The total spin of the ground state of a Heisenberg magnet on a graph of five sites and five bonds

Site i has spin sᵢ and spin vector Sᵢ (ħ = 1). How large can the total spin of a ground state be, and how much does a larger spin cost?
  (a) H = 2S₁·S₂ + S₁·S₃ + S₂·S₃ + 2S₃·S₄ + 2S₄·S₅, with all spins 1
  (b) H = 2S₁·S₂ + 2S₁·S₃ + 2S₂·S₃ + S₃·S₄ + S₄·S₅, with all spins 1
  (c) H = S₁·S₂ + S₁·S₃ + S₂·S₃ + S₃·S₄ + S₄·S₅, with spin 1/2 on sites 1, 2, 4 and 5; 3/2 on site 3

Bounds are rounded outwards (lower ones down, upper ones up). Percentages come from the rounded numbers as printed.

(a) First take the state with
  S₃ + S₅ (spin 2) and S₄ coupled to spin 1 up, with scalar product −3 and ⟨S₃ᶻ⟩ = ⟨S₅ᶻ⟩ = 3/4, ⟨S₄ᶻ⟩ = −1/2
  the singlet S₁·S₂ = −2
In a group of sites at its largest spin p, Sᵢ acts as sᵢ/p times the group's spin, and an inner bond gives sᵢsⱼ. The moments follow from a rule: if spins p and q are coupled to total spin S with Sᶻ = S, the first has the mean z component [S(S+1) + p(p+1) − q(q+1)]/(2S + 2). A bond between separate factors of the state gives ⟨Sᵢᶻ⟩⟨Sⱼᶻ⟩. This gives ⟨H⟩ = 2·(−2) + 2·(−3/2) + 2·(−3/2) = −10.

If the spins of two groups of sites add up to p ≥ q, the scalar product of their spin vectors is at least −q(p + 1). Over all pairs of a group with total spin S, Σ Sᵢ·Sⱼ = [S(S+1) − Σ sᵢ(sᵢ+1)]/2. Two groups of sites whose spins add up to p and q have, at total spin S, a scalar product of at least [S(S+1) − p(p+1) − q(q+1)]/2. When a block's field μ equals one of its allowed values of S, S(S+1)/2 − μS is least there. A multiplet of spin 2 or more has a member with Σᵢ Sᵢᶻ ≥ 2. On it, write H as the sum of the left sides in
  S₁·S₂ − (S₁ + S₂)ᶻ ≥ (2 − 2·2)/2 − 1 = −2
  (1/2)S₃·S₄ ≥ −(1/2)·1·2 = −1
  (1/2)[S₄·S₅ − 2(S₄ + S₅)ᶻ] ≥ (1/2)[(6 − 2·2)/2 − 4] = −3/2
  S₄·(S₃ + S₅) ≥ −1·3 = −3
  (1/2)[S₄·(S₃ + S₅) − 2(S₃ + S₄ + S₅)ᶻ] ≥ (1/2)[(6 − 2 − 6)/2 − 4] = −5/2
  S₁·S₂ + S₁·S₃ + S₂·S₃ − (S₁ + S₂ + S₃)ᶻ ≥ (2 − 3·2)/2 − 1 = −3
  2Σᵢ Sᵢᶻ ≥ 4
The shared terms add up: 1 + 1 = 2 for S₁·S₂; −1 − 1 + 2 = 0 for S₁ᶻ, S₂ᶻ; 1/2 + 1 + 1/2 = 2 for S₃·S₄, S₄·S₅; −(1/2)·2 − (1/2)·2 + 2 = 0 for S₄ᶻ, S₅ᶻ; −(1/2)·2 − 1 + 2 = 0 for S₃ᶻ. So its energy is at least −9.

Every ground state therefore has spin at most 1, and reaching spin 2 costs at least −9 + 10 = 1. Numerically (uncertified) the two energies are −10.000 and −7.427, so that is 39% of the true cost.

(b) First take the state with
  S₄ and S₃ + S₅ (spin 2) coupled to spin 1 up, with scalar product −3 and ⟨S₃ᶻ⟩ = ⟨S₅ᶻ⟩ = 3/4, ⟨S₄ᶻ⟩ = −1/2
  the singlet S₁·S₂ = −2
This gives ⟨H⟩ = 2·(−2) − 3/2 − 3/2 = −7.

A multiplet of spin 3 or more has a member with Σᵢ Sᵢᶻ ≥ 3. On it, write H as the sum of the left sides in
  2(−S₅ᶻ) ≥ −2
  (1/2)[S₁·S₂ − 2(S₁ + S₂)ᶻ] ≥ −3/2
  S₄·S₅ − 2(S₄ + S₅)ᶻ ≥ (6 − 2·2)/2 − 4 = −3
  (1/2)[S₃·(S₁ + S₄) − 2(S₁ + S₃ + S₄)ᶻ] ≥ −5/2
  (1/2)[S₃·(S₂ + S₄) − 2(S₂ + S₃ + S₄)ᶻ] ≥ −5/2
  S₁·S₂ + S₁·S₃ + S₂·S₃ − (S₁ + S₂ + S₃)ᶻ ≥ −3
  (1/2)[S₁·S₂ + S₁·S₃ + S₂·S₃ − 2(S₁ + S₂ + S₃)ᶻ] ≥ (1/2)[(6 − 3·2)/2 − 4] = −2
  4Σᵢ Sᵢᶻ ≥ 12
Here −2 − 1·2 + 4 = 0 for S₅ᶻ; 1/2 + 1 + 1/2 = 2 for S₁·S₂, S₁·S₃, S₂·S₃; −(1/2)·2 − (1/2)·2 − 1 − (1/2)·2 + 4 = 0 for S₁ᶻ, S₂ᶻ, S₃ᶻ; −1·2 − (1/2)·2 − (1/2)·2 + 4 = 0 for S₄ᶻ; 1/2 + 1/2 = 1 for S₃·S₄. So its energy is at least −9/2 = −4.5.

Every ground state therefore has spin at most 2, and reaching spin 3 costs at least −9/2 + 7 = 5/2 = 2.5. Numerically the two energies are −8.459 and −3.864, so that is 54% of the true cost.

(c) First take the state with
  S₁ + S₂ + S₄ (spin 3/2) and S₃ coupled to spin 0, with scalar product −15/4
  S₅ᶻ = 1/2
This gives ⟨H⟩ = 1/4 − 5/4 − 5/4 − 5/4 = −7/2 = −3.5.

A multiplet of spin 3/2 or more has a member with Σᵢ Sᵢᶻ ≥ 3/2. On it, write H as the sum of the left sides in
  (7/9)(−S₅ᶻ) ≥ −7/18
  (1/3)[S₁·S₂ − (S₁ + S₂)ᶻ] ≥ (1/3)[(2 − 2·(3/4))/2 − 1] = −1/4
  (4/9)S₃·S₄ ≥ −(4/9)·(1/2)·(5/2) = −5/9
  S₄·S₅ − (S₄ + S₅)ᶻ ≥ (2 − 2·(3/4))/2 − 1 = −3/4
  (2/9)[S₃·(S₁ + S₄) − (3/2)(S₁ + S₃ + S₄)ᶻ] ≥ (2/9)[(15/4 − 15/4 − 2)/2 − 9/4] = −13/18
  (2/9)[S₃·(S₂ + S₄) − (3/2)(S₂ + S₃ + S₄)ᶻ] ≥ −13/18
  (1/9)[S₃·(S₁ + S₂ + S₄) − (S₁ + S₂ + S₃ + S₄)ᶻ] ≥ (1/9)[(2 − 2·(15/4))/2 − 1] = −5/12
  (2/3)[S₁·S₂ + S₁·S₃ + S₂·S₃ − (3/2)(S₁ + S₂ + S₃)ᶻ] ≥ (2/3)[(15/4 − 2·(3/4) − 15/4)/2 − 9/4] = −2
  (16/9)Σᵢ Sᵢᶻ ≥ 8/3
Here −7/9 − 1 + 16/9 = 0 for S₅ᶻ; 1/3 + 2/3 = 1 for S₁·S₂; −1/3 − (2/9)·(3/2) − 1/9 − (2/3)·(3/2) + 16/9 = 0 for S₁ᶻ, S₂ᶻ; 4/9 + 2/9 + 2/9 + 1/9 = 1 for S₃·S₄; −1 − (2/9)·(3/2) − (2/9)·(3/2) − 1/9 + 16/9 = 0 for S₄ᶻ; 2/9 + 1/9 + 2/3 = 1 for S₁·S₃, S₂·S₃; −(2/9)·(3/2) − (2/9)·(3/2) − 1/9 − (2/3)·(3/2) + 16/9 = 0 for S₃ᶻ. So its energy is at least −113/36 ≥ −3.1389.

Every ground state therefore has spin 1/2, and reaching spin 3/2 costs at least −113/36 + 7/2 = 13/36 ≥ 0.3611. Numerically the two energies are −3.672 and −2.515, so that is 31% of the true cost.